Slowest relaxation of exchange of quanta between equally spaced levels

N particles react by
A + C ⇌ 2B, k = 4 forward, 1 back
A + D ⇌ B + C, k = 2 forward, 3 back
A + E ⇌ B + D, k = 12 forward, 2 back
A + E ⇌ 2C, k = 1 forward, 1 back
B + D ⇌ 2C, k = 1 forward, 6 back
B + E ⇌ C + D, k = 3 forward, 2 back
C + E ⇌ 2D, k = 18 forward, 2 back
at rates k·nn′/N, or k·n(n − 1)/N for like reactants. Bound the master equation's least nonzero decay rate Δ, over all compositions, as N → ∞.

All bounds are rounded outwards (lower ones down, upper ones up). The percentage width comes from the printed bounds.

Write dp/dt = −Hp/N. Detailed balance holds at A:B:C:D:E = 1:2:1:3:1, so H is similar to a sum of positive terms hᵢⱼ, one for each pair of particles. It conserves n(B) + 2n(C) + 3n(D) + 4n(E). Two particles: H = [[4,−2], [−4,2]] on AC,BB; H = [[2,−3], [−2,3]] on AD,BC; H = [[13,−2,−2], [−12,3,−12], [−1,−1,14]] on AE,BD,CC; H = [[3,−2], [−3,2]] on BE,CD; H = [[18,−4], [−18,4]] on CE,DD; and H = 0 on any other pair. So a pair term has norm 22.

Upper bounds. The fractions obey a′ = −4ac − 2ad − 13ae + b² + 3bc + 2bd + c², b′ = 8ac + 2ad + 12ae − 2b² − 3bc − 3bd − 3be + 6c² + 2cd, c′ = −4ac + 2ad + 2ae + b² − 3bc + 2bd + 3be − 14c² − 2cd − 18ce + 2d², d′ = −2ad + 12ae + 3bc − 3bd + 3be + 6c² − 2cd + 36ce − 4d², e′ = −13ae + 2bd − 3be + c² + 2cd − 18ce + 2d². Near an equilibrium, linear observables are eigenfunctions up to an error of order 1/√N, so each nonzero eigenvalue x of the linearized dynamics is at least Δ. Among the species present, its matrix is minus the Jacobian. For absent species it is instead minus the rate matrix of one such particle in that background, which counts as lost when a reaction leaves two of them. A search for equilibria with low x gave these examples. By composition A:B:C:D:E,
1:0:0:0:0 has [[0,0,0,0,0], [0,0,0,0,0], [0,0,4,0,0], [0,0,0,2,0], [0,0,0,0,13]], x²(x − 2)(x − 4)(x − 13) = 0, so Δ ≤ 2.
0:0:0:0:1 has [[13,0,0,0,0], [0,3,0,0,0], [0,0,18,0,0], [0,0,0,0,0], [0,0,0,0,0]], x²(x − 3)(x − 13)(x − 18) = 0, so Δ ≤ 3.
1296:432:36:18:1 has [[193,−1008,3816,1728,16848], [−336,1893,−9540,−1368,−14256], [106,−795,7542,−3456,−3240], [24,−57,−1728,4104,−18144], [13,−33,−90,−1008,18792]]/1783, so Δ ≤ 1.744.
1:2:1:3:1 has [[23,−13,−4,−2,13], [−26,23,−20,2,−6], [−4,−10,62,−16,10], [−6,3,−48,34,−54], [13,−3,10,−18,37]]/8, x²(256x³ − 5728x² + 38832x − 82297) = 0, so Δ ≤ 4.582.
1:4:4:24:16 has [[272,−68,−16,−6,13], [−272,148,−92,2,0], [−64,−92,464,−98,58], [−144,12,−588,214,−168], [208,0,232,−112,97]]/49, x²(117649x³ − 2869195x² + 20057954x − 39270872) = 0, so Δ ≤ 3.320.

Lower bounds. H² sums products of pair terms that coincide (≥ 0), share one particle (T) or are disjoint (R ≥ 0). If T + tR ≥ κH for n particles and some fixed t, averaging over the n-subsets of N particles gives T + tR(n − 3)/(N − 3) ≥ κH(N − 2)/(n − 2). For large N the left side is at most H², so Δ ≥ κ/(n − 2). For n = 3, κ is the least generalized eigenvalue away from the zero mode. On the classes of connected states on which H acts:
AAC,ABB: H = [[8,−2], [−8,2]], T = [[32,−8], [−32,8]], κ = 4
AAD,ABC,BBB: H = [[4,−3,0], [−4,7,−6], [0,−4,6]], T = [[8,−18,18], [−24,46,−42], [16,−28,24]], κ² − 6κ − 4 = 0, κ = 3 − √13
AAE,ABD,ACC,BBC: H = [[26,−2,−2,0], [−24,5,−12,−6], [−2,−1,22,−2], [0,−2,−8,8]], T = [[338,−30,−42,16], [−360,42,−48,−24], [−42,−4,258,−42], [64,−8,−168,50]], 86κ³ − 2455κ² + 20223κ − 38514 = 0, κ = 2.713
ABE,ACD,BBD,BCC: H = [[16,−2,−4,−2], [−3,8,−2,−6], [−12,−4,8,−12], [−1,−2,−2,20]], T = [[102,−18,−28,18], [−27,46,4,−108], [−84,8,42,−108], [9,−36,−18,198]], 92κ³ − 1861κ² + 11086κ − 19323 = 0, κ = 3.146
ACE,ADD,BBE,BCD,CCC: H = [[35,−4,−2,−2,−6], [−18,8,0,−3,0], [−4,0,8,−2,0], [−12,−4,−6,8,−36], [−1,0,0,−1,42]], T = [[720,−76,−62,−34,−300], [−342,40,54,3,216], [−124,24,42,−14,96], [−204,4,−42,78,−1188], [−50,8,8,−33,1176]], 232κ⁴ − 12507κ³ + 191410κ² − 651955κ − 423252 = 0, κ = −0.5553
ADE,BCE,BDD,CCD: H = [[15,−3,−4,−2], [−2,24,−4,−4], [−12,−18,10,−12], [−1,−3,−2,18]], T = [[76,−24,−24,24], [−16,240,−32,−96], [−72,−144,66,−60], [12,−72,−10,132]], 85κ³ − 1851κ² + 12312κ − 25248 = 0, κ = 4.118
AEE,BDE,CCE,CDD: H = [[26,−2,−2,0], [−24,6,−12,−4], [−2,−1,50,−4], [0,−3,−36,8]], T = [[338,−32,−98,16], [−384,48,−300,12], [−98,−25,1658,−140], [144,9,−1260,112]], 23κ³ − 1089κ² + 11001κ − 7631 = 0, κ = 0.7482
BEE,CDE,DDD: H = [[6,−2,0], [−6,20,−12], [0,−18,12]], T = [[18,−42,24], [−126,222,−120], [108,−180,96]], (κ + 1)(κ − 12) = 0, κ = −1
CEE,DDE: H = [[36,−4], [−36,4]], T = [[648,−72], [−648,72]], κ = 18
That proves nothing.
For n = 4, t = 1, κ is the least generalized eigenvalue away from the zero mode. On the worst classes of connected states on which H acts:
AAAD,AABC,ABBB: H = [[6,−3,0], [−6,11,−6], [0,−8,6]], T + R = [[24,−36,18], [−72,124,−66], [48,−88,48]], κ² − 12κ + 8 = 0, κ = 6 − 2√7
AAAE,AABD,AACC,ABBC,BBBB: H = [[39,−2,−2,0,0], [−36,7,−12,−6,0], [−3,−1,30,−2,0], [0,−4,−16,12,−12], [0,0,0,−4,12]], T + R = [[1014,−60,−84,16,0], [−1080,92,−96,−60,72], [−126,−8,644,−66,24], [192,−40,−528,182,−216], [0,16,64,−72,120]], 112κ⁴ − 7061κ³ + 146344κ² − 1065476κ + 1543056 = 0, κ = 1.900
AEEE,BDEE,CCEE,CDDE,DDDD: H = [[39,−2,−2,0,0], [−36,9,−12,−4,0], [−3,−1,86,−4,0], [0,−6,−72,26,−24], [0,0,0,−18,24]], T + R = [[1014,−64,−196,16,0], [−1152,114,−600,−72,96], [−294,−50,5908,−356,96], [432,−108,−6408,916,−672], [0,108,1296,−504,480]], 36κ⁴ − 4305κ³ + 146968κ² − 1556260κ + 393328 = 0, κ = 0.2590
So Δ ≥ 0.129.

Lower bounds on Δ as n grows. Knabe's version uses only the n-particle gap ε and the pair term's norm, and the other columns are κ/(n − 2):
n | largest matrix | gap ε of H ≥ | Knabe (ε − 22)/(n − 2) | t = 0 | t = 1 | t = 100 | seconds
3 | 5 | 4.725 | none | fails (≈ −1.0) | fails (≈ −1.0) | fails (≈ −1.0) | 0.04
4 | 8 | 6 | none | 0.108 | 0.129 | 0.169 | 0.1
5 | 12 | 7.553 | none | 0.763 | 0.763 | 0.763 | 0.1
7 | 24 | 10.91 | none | 1.02 | 1.04 | 1.06 | 0.2
10 | 55 | 15.6 | none | 1.25 | 1.25 | 1.25 | 0.5
15 | 150 | 23.9 | 0.146 | 1.38 | 1.40 | 1.41 | 2

So 1.41 ≤ Δ ≤ 1.744, a width of 19% of the upper bound. A worst state (uncertified) at n = 15, t = 100 has mean composition 78:16:1:5:<1%, against 73:24:2:1:<1% for the best equilibrium above.